Temple and Schur bounds for V₅ as a 5-site fragment of the triangular lattice

All 5 sites are V⁴⁺ (s = 1/2). H = Σ J Sᵢ·Sⱼ over 6 bonds (model values, cm⁻¹):
J = 200 on 3–4, 3–5, 4–5
J = 180 on 2–3
J = 170 on 2–4
J = 20 on 1–2
Bound E(S), the lowest energy of total spin S, and find the ground state's spin.

Bounds are rounded outwards (lower ones down, upper ones up), and the squared elements w and the terms of Schur's sum are rounded up. Errors and differences come from the printed numbers.

With S(…) summing spins, H is H₀ = 170 S(2,5)·S₄ + 200 S(2,4,5)·S₃ plus V = 20 S₁·S₂ − 20 S₂·S₃ + 30 S₄·S₅. If S(2,5), S(2,4,5) and S(2,3,4,5) have spins a, b and c, H₀ has Kambe's levels ε = −85 a(a+1) − 15 b(b+1) + 100 c(c+1) − 138.75. Piece by piece,
  20 S₁·S₂ ≥ −20×(1/2)×(1/2 + 1) = −15
  −20 S₂·S₃ ≥ −20×(1/2)×(1/2) = −5
  30 S₄·S₅ ≥ −30×(1/2)×(1/2 + 1) = −22.5
So V ≥ −15 − 5 − 22.5 = −42.5.

By Weyl, a sector's nth level is at least its nth ε − 42.5; ρ is this bound for n = 2. Its first Kambe state has ⟨H⟩ = η ≥ E, where each bond of V adds J × projection factors × the dot product of the groups it joins. V's squared elements w to other states follow from 6j symbols, and only nonzero ones are listed. Temple gives E ≥ η − Σw/(ρ − η) if η < ρ. The Schur complement gives E ≥ L if L < ρ and Σ w/(ε − 42.5 − L) ≤ η − L.

S = 1/2, 5 multiplets: (a, b, c) = (1, 1/2, 0) at ε = −320, (1, 3/2, 1) at −165, (0, 1/2, 0) at −150, (1, 1/2, 1) at −120, …
  η = −320 + 0 − 20×(2/3)×(−3/4) + 30×(1/2)×(−1) = −325, and ρ = −207.5.
  To (1, 3/2, 1) at −165: w = 20²×1/24 < 16.67
  To (0, 1/2, 0) at −150: w = (−20 + 30)²×3/16 = 18.75
  To (1, 1/2, 1) at −120: w = 20²×1/12 < 33.34
  To (0, 1/2, 1) at 50: w = 20²×1/16 = 25
  Temple: E ≥ −325 − 93.76/117.5 ≥ −325.798.
  Schur: L = −325.562 works, as 16.67/118.062 + 18.75/133.062 + 33.34/163.062 + 25/333.062 ≤ 0.1412 + 0.141 + 0.2045 + 0.0751 = 0.5618 ≤ 0.562.

S = 3/2, 4 multiplets: (a, b, c) = (1, 3/2, 1) at ε = −165, (1, 1/2, 1) at −120, (0, 1/2, 1) at 50, (1, 3/2, 2) at 235.
  η = −165 + 20×(5/12)×(1/2) − 20×(1/3)×(−5/4) + 30×(1/2)×(1/2) = −145, and ρ = −162.5.
  To (1, 1/2, 1) at −120: w = (20 − 4×20)²×1/288 = 12.5
  To (0, 1/2, 1) at 50: w = (20 − 4×20)²×1/96 = 37.5
  To (1, 3/2, 2) at 235: w = 20²×5/192 < 10.42
  Temple fails, as η ≥ ρ.
  Schur: L = −163.197 works, as 12.5/0.697 + 37.5/170.697 + 10.42/355.697 ≤ 17.9341 + 0.2197 + 0.0293 = 18.1831 ≤ 18.197.

Diagonalization certifies −325.4756 ≤ E(1/2) ≤ −325.4755. Errors from that upper end, relative to η − E ≈ −325 + 325.4755 = 0.4755, with Schur and Ritz keeping the lowest Kambe states exactly:
  Weyl: ≥ −362.5 (7786%)
  Temple: ≥ −325.798 (68%)
  1 state: ≥ −325.562 (18%), ≤ −325 (100%)
  2 states: ≥ −325.507 (6.6%), ≤ −325.099 (79%)
  3 states: ≥ −325.4833 (1.6%), ≤ −325.198 (58%)
  4 states: ≥ −325.488 (2.6%), ≤ −325.380 (20%)
Schur's bound holds at every size, but need not rise with it.

For other spins Weyl gives E(5/2) ≥ 192.5 from (1, 3/2, 2). So S = 1/2 is lowest, by between −163.197 + 325.4755 = 162.2785 and −145 + 325.4756 = 180.4756 cm⁻¹.